A two-electron InP quantum dot in a magnetic field

Two electrons move in a continuous plane with ħω₀ = 10 meV of parabolic confinement and a perpendicular field of 10 T. InP is modelled by one band with m* = 0.08, dielectric constant 12.5 and |g*| = 1.3, taking 1 hartree = 27211.4 meV and μ_B = 0.057884 meV/T as exact. Is the ground state a singlet or a triplet?

Bounds on ε, on energies and on the fields at which levels change order are rounded outwards (lower ones down, upper ones up). Percentages come from the printed bounds.

In meV, ½ħω_c = 0.057884 × 10/0.08 = 7.2355000, ħω = √(10² + 7.2355000²) = 12.343114, and the effective hartree is 27211.4 × 0.08/12.5² = 13.932237. So the relative motion is p² + r²/4 + λ/r with λ = √(13.932237/12.343114) = 1.0624245. If λ/r raises its lowest level of angular momentum m by ε, the energy is 12.343114(2 + m + ε) − 7.2355000m, less 1.3 × 0.057884 × 10 = 0.7524920 for the triplets of odd m. Only m ≥ 0 can win.

In the free state, Bazley gives ε ≥ min(λ/⟨r⟩, 2), and first order ε ≤ λ⟨r⟩/(2m + 1). The tangent 1/r ≥ 3/2a − r²/2a³ leaves an oscillator.
m | ⟨r⟩ | Bazley | a | tangent | first order
0 | √(π/2) | 0.847 | 1.7 | 0.9374 + 1(√0.5675 − 1), so 0.690 | 1.332
1 | (3/2)√(π/2) | 0.565 | 2.1 | 0.7589 + 2(√0.7706 − 1), so 0.514 | 0.666
2 | (15/8)√(π/2) | 0.452 | 2.5 | 0.6375 + 3(√0.8640 − 1), so 0.426 | 0.500

Now let f be that state times n powers of r. Rayleigh–Ritz gives upper bounds, and the inner projection λ/r ≥ λ|g⟩⟨g|r|g⟩⁻¹⟨g|, on the functions g = (free Hamiltonian − energy)f, gives lower ones.
m | at λ = 0 | simple bounds | n = 8
0 | 24.686 | [35.140, 41.128] | [37.65389, 37.65390]
1 | 29.041 | [36.015, 37.262] | [36.84102, 36.84103]
2 | 34.901 | [40.480, 41.074] | [40.91604, 40.91605]
The tangent at a = 2.9 puts m = 3 above 43.839 even with the Zeeman term, and rises by about 4.6 for each further m. So the ground state is the m = 1 triplet, with the m = 0 singlet 0.81286 to 0.81288 meV higher. Of the listed m, the simple bounds would leave m = 0 and 1 open.

The first five m have these energies at other fields, where a higher m may lie lower.
B (T) | ħω | λ | m = 0 | m = 1 | m = 2 | m = 3 | m = 4
0 | √(100 + 0²) = 10.00 | 1.180 | [31.436, 31.437] | [36.982, 36.983] | [45.399, 45.400] | [54.548, 54.549] | [64.000, 64.001]
2.5 | √(100 + 1.809²) = 10.16 | 1.171 | [31.872, 31.873] | [35.531, 35.532] | [42.475, 42.476] | [49.782, 49.783] | [57.771, 57.772]
5 | √(100 + 3.618²) = 10.63 | 1.145 | [33.134, 33.135] | [35.121, 35.122] | [40.874, 40.875] | [46.634, 46.635] | [53.461, 53.462]
15 | √(100 + 10.85²) = 14.76 | 0.9716 | [43.929, 43.930] | [40.856, 40.857] | [43.914, 43.915] | [45.641, 45.642] | [50.002, 50.003]
20 | √(100 + 14.47²) = 17.59 | 0.8900 | [51.158, 51.159] | [46.180, 46.181] | [48.626, 48.627] | [49.088, 49.089] | [52.976, 52.977]
30 | √(100 + 21.71²) = 23.90 | 0.7635 | [66.888, 66.889] | [58.740, 58.741] | [60.609, 60.610] | [59.190, 59.191] | [62.777, 62.778]

These selected pairs of levels provably change order:
m | n | between (T) | width/upper end | time
0 and 1 | 2 | 8.407 and 8.434 | 0.32% | 0.33 s
0 and 1 | 3 | 8.42509 and 8.42606 | 0.012% | 0.29 s
0 and 1 | 4 | 8.42575 and 8.42581 | 0.00071% | 0.31 s
0 and 1 | 6 | 8.42578 and 8.42580 | 0.00024% | 0.26 s
1 and 3 | 8 | 32.47379 and 32.47380 | 3.1×10⁻⁵% | 0.34 s